Effective mass along ∇x from the ground state's density, in a hexagonal lattice with plane group p3

In the infinite continuum, H = −∇² + (∇²√ρ)/√ρ has ground state √ρ, where

ρ = 1 − 0.1 C₁ + 0.1 C₂ − 0.2 C₃
C₁ = sin x − sin y − sin(x − y)
C₂ = cos(2x − y) + cos(x − 2y) + cos(x + y)
C₃ = cos(3x − y) + cos(2x − 3y) + cos(x + 2y)

The coordinates are the phases of the reciprocal basis vectors, in which ∇² = ∂x² + ∂x∂y + ∂y². For small k along ∇x the lowest band is φ|k|². Bound φ = m/m*, which is also a mean-field condensate's superfluid fraction at this density.

Bounds and percentage ranges are rounded outwards (lower limits down, upper ones up). Percentages come from the printed numbers.

For periodic u, the state √ρ exp(iκ(x + u)) has energy κ²J, where J = ⟨ρ|∇(x + u)|²⟩ is a mean over the cell. The best u is exact to order κ², so φ = min J. Subdividing the cell proves 0.21 ≤ ρ ≤ 1.86, so φ ≥ 0.21. By Cauchy–Schwarz, any conserved current also gives a lower bound. A uniform one gives φ ≥ 1/⟨1/ρ⟩ ≥ 0.87. At fixed x, ρ averages to 1 − 0.1 sin x, so the best u(x) gives the harmonic mean of that, φ ≤ 0.995.

Any u has a residual r = ∇·ρ∇(x + u), and correcting it would lower J by exactly ⟨r (−∇·ρ∇)⁻¹ r⟩. Replacing ρ there by its extremes puts the minimum between J − R/0.21 and J − R/1.86, where R = ⟨r (−∇²)⁻¹ r⟩. These 42 waves are needed, with −∇²f = tf:

wave | t | mean square
f₁ = cos x | 1 | 1/2
f₂ = cos(x − y) | 1 | 1/2
f₃ = cos y | 1 | 1/2
f₄ = sin(2x − y) | 3 | 1/2
f₅ = sin(x + y) | 3 | 1/2
f₆ = sin(3x − y) | 7 | 1/2
f₇ = sin(2x − 3y) | 7 | 1/2
f₈ = sin(x + 2y) | 7 | 1/2
f₉ = sin x | 1 | 1/2
f₁₀ = sin(x − y) | 1 | 1/2
f₁₁ = sin y | 1 | 1/2
f₁₂ = cos(2x − y) | 3 | 1/2
f₁₃ = cos(x + y) | 3 | 1/2
f₁₄ = cos 2x | 4 | 1/2
f₁₅ = sin 2x | 4 | 1/2
f₁₆ = cos(2x − 2y) | 4 | 1/2
f₁₇ = sin(2x − 2y) | 4 | 1/2
f₁₈ = cos 2y | 4 | 1/2
f₁₉ = cos(3x − y) | 7 | 1/2
f₂₀ = cos(3x − 2y) | 7 | 1/2
f₂₁ = cos(2x + y) | 7 | 1/2
f₂₂ = sin(2x + y) | 7 | 1/2
f₂₃ = cos(x − 3y) | 7 | 1/2
f₂₄ = sin(x − 3y) | 7 | 1/2
f₂₅ = cos 3x | 9 | 1/2
f₂₆ = cos(3x − 3y) | 9 | 1/2
f₂₇ = cos 3y | 9 | 1/2
f₂₈ = cos(4x − 2y) | 12 | 1/2
f₂₉ = cos(2x + 2y) | 12 | 1/2
f₃₀ = cos(4x − y) | 13 | 1/2
f₃₁ = sin(4x − 3y) | 13 | 1/2
f₃₂ = sin(3x + y) | 13 | 1/2
f₃₃ = cos(x + 3y) | 13 | 1/2
f₃₄ = sin 4x | 16 | 1/2
f₃₅ = sin 4y | 16 | 1/2
f₃₆ = sin(5x − 2y) | 19 | 1/2
f₃₇ = sin(2x + 3y) | 19 | 1/2
f₃₈ = sin(5x − 4y) | 21 | 1/2
f₃₉ = sin(4x + y) | 21 | 1/2
f₄₀ = sin(x − 5y) | 21 | 1/2
f₄₁ = sin(6x − 2y) | 28 | 1/2
f₄₂ = sin(2x + 4y) | 28 | 1/2

∇x·∇C₁ = f₁ − 0.5 f₂ − 0.5 f₃, ∇x·∇C₂ = −1.5 f₄ − 1.5 f₅ and ∇x·∇C₃ = −2.5 f₆ − 0.5 f₇ − 2 f₈. So u = 0 has r = −0.1 f₁ + 0.05 f₂ + 0.05 f₃ − 0.15 f₄ − 0.15 f₅ + 0.5 f₆ + 0.1 f₇ + 0.4 f₈ and R = 0.1²×(1/2)/1 + 0.05²×(1/2)/1 + 0.05²×(1/2)/1 + 0.15²×(1/2)/3 + 0.15²×(1/2)/3 + 0.5²×(1/2)/7 + 0.1²×(1/2)/7 + 0.4²×(1/2)/7 ≈ 0.04500, giving 0.785 ≤ φ ≤ 0.976, which gains nothing from below. Next vary u in f₁, f₆ and f₈.

−∇·(C₁∇f₁) = −(3/4) f₄ − (3/4) f₅ + (1/4) f₁₀ + (1/4) f₁₁ + f₁₅
−∇·(C₂∇f₁) = −(1/4) f₂ − (1/4) f₃ + (1/2) f₁₆ + (1/2) f₁₈ + (5/4) f₁₉ + (5/4) f₂₁
−∇·(C₃∇f₁) = −(3/4) f₁₂ − (1/2) f₁₈ + (1/4) f₂₃ + (3/4) f₂₆ + (3/2) f₂₉ + (7/4) f₃₀
−∇·(C₁∇f₆) = (9/4) f₁₂ − (5/2) f₁₄ − (13/4) f₂₀ + (15/4) f₂₅ + (9/2) f₂₈ − (19/4) f₃₀
−∇·(C₂∇f₆) = (5/4) f₉ + 2 f₁₇ + (11/4) f₂₂ + (17/4) f₃₁ + 5 f₃₄ + (23/4) f₃₆
−∇·(C₃∇f₆) = (7/4) f₇ + (7/4) f₈ + (21/4) f₃₈ + (21/4) f₃₉ + 7 f₄₁
−∇·(C₁∇f₈) = −(9/4) f₁₃ + (5/2) f₁₈ + (13/4) f₂₁ − (15/4) f₂₇ − (9/2) f₂₉ + (19/4) f₃₃
−∇·(C₂∇f₈) = (5/4) f₁₁ + 2 f₁₅ − (11/4) f₂₄ + (17/4) f₃₂ + 5 f₃₅ + (23/4) f₃₇
−∇·(C₃∇f₈) = (7/4) f₆ − (7/4) f₇ + (21/4) f₃₉ − (21/4) f₄₀ + 7 f₄₂

With coefficients c₁, c₆ and c₈, J = 1 + 0.1 c₁ − 0.5 c₆ − 0.4 c₈ + 0.5 c₁² + 3.5 c₆² − 0.35 c₆c₈ + 3.5 c₈². Near its minimum, u = −0.1 f₁ + 0.07 f₆ + 0.06 f₈ has J ≈ 0.9643 and
r = 0.0475 f₂ + 0.0475 f₃ − 0.1425 f₄ − 0.1425 f₅ + 0.031 f₆ + 0.1035 f₇ + 0.0045 f₈ − 0.00875 f₉ − 0.0025 f₁₀ − 0.01 f₁₁ + 0.03075 f₁₂ − 0.0135 f₁₃ − 0.0175 f₁₄ − 0.022 f₁₅ + 0.005 f₁₆ − 0.014 f₁₇ + 0.03 f₁₈ + 0.0125 f₁₉ − 0.02275 f₂₀ + 0.032 f₂₁ − 0.01925 f₂₂ − 0.005 f₂₃ + 0.0165 f₂₄ + 0.02625 f₂₅ − 0.015 f₂₆ − 0.0225 f₂₇ + 0.0315 f₂₈ − 0.057 f₂₉ − 0.06825 f₃₀ − 0.02975 f₃₁ − 0.0255 f₃₂ + 0.0285 f₃₃ − 0.035 f₃₄ − 0.03 f₃₅ − 0.04025 f₃₆ − 0.0345 f₃₇ + 0.0735 f₃₈ + 0.1365 f₃₉ − 0.063 f₄₀ + 0.098 f₄₁ + 0.084 f₄₂.
Then R ≈ 0.01218 (its largest parts being 28% from f₄, 28% from f₅ and 9.3% from f₂), so 0.906 ≤ φ ≤ 0.958. The best u has the symmetry of ∇x·∇ρ, and all such waves up to a cutoff give:

symmetrized waves in u | J ≤ | φ ≥ | φ ≤ | width/(1 − φ) | time
30 with t ≤ 7 | 0.954 | 0.942 | 0.953 | 22% | 1 ms
72 with t ≤ 19 | 0.9523 | 0.9459 | 0.9515 | 11% | 1 ms
162 with t ≤ 43 | 0.95045 | 0.94989 | 0.95038 | 0.99% | 3 ms
336 with t ≤ 91 | 0.950264 | 0.950239 | 0.950262 | 0.046% | 8 ms

So 1.052341 ≤ m*/m ≤ 1.052367. The table's percentages take 1 − φ as 0.049738. Second order in ρ − 1 gives 1 − 0.04500, which is provably too high, by 9.5% to 9.6% of 1 − φ.

Changing the modulation gives:

ρ | second order | certified φ
1 − 0.05 C₁ + 0.05 C₂ − 0.1 C₃ | 0.9888 | [0.9885, 0.9886]
1 + 0.1 C₂ − 0.2 C₃ | 0.9625 | [0.9584, 0.9585]
1 − 0.1 C₁ − 0.2 C₃ | 0.9625 | [0.9579, 0.9580]
1 − 0.1 C₁ + 0.1 C₂ | 0.9850 | [0.9861, 0.9862]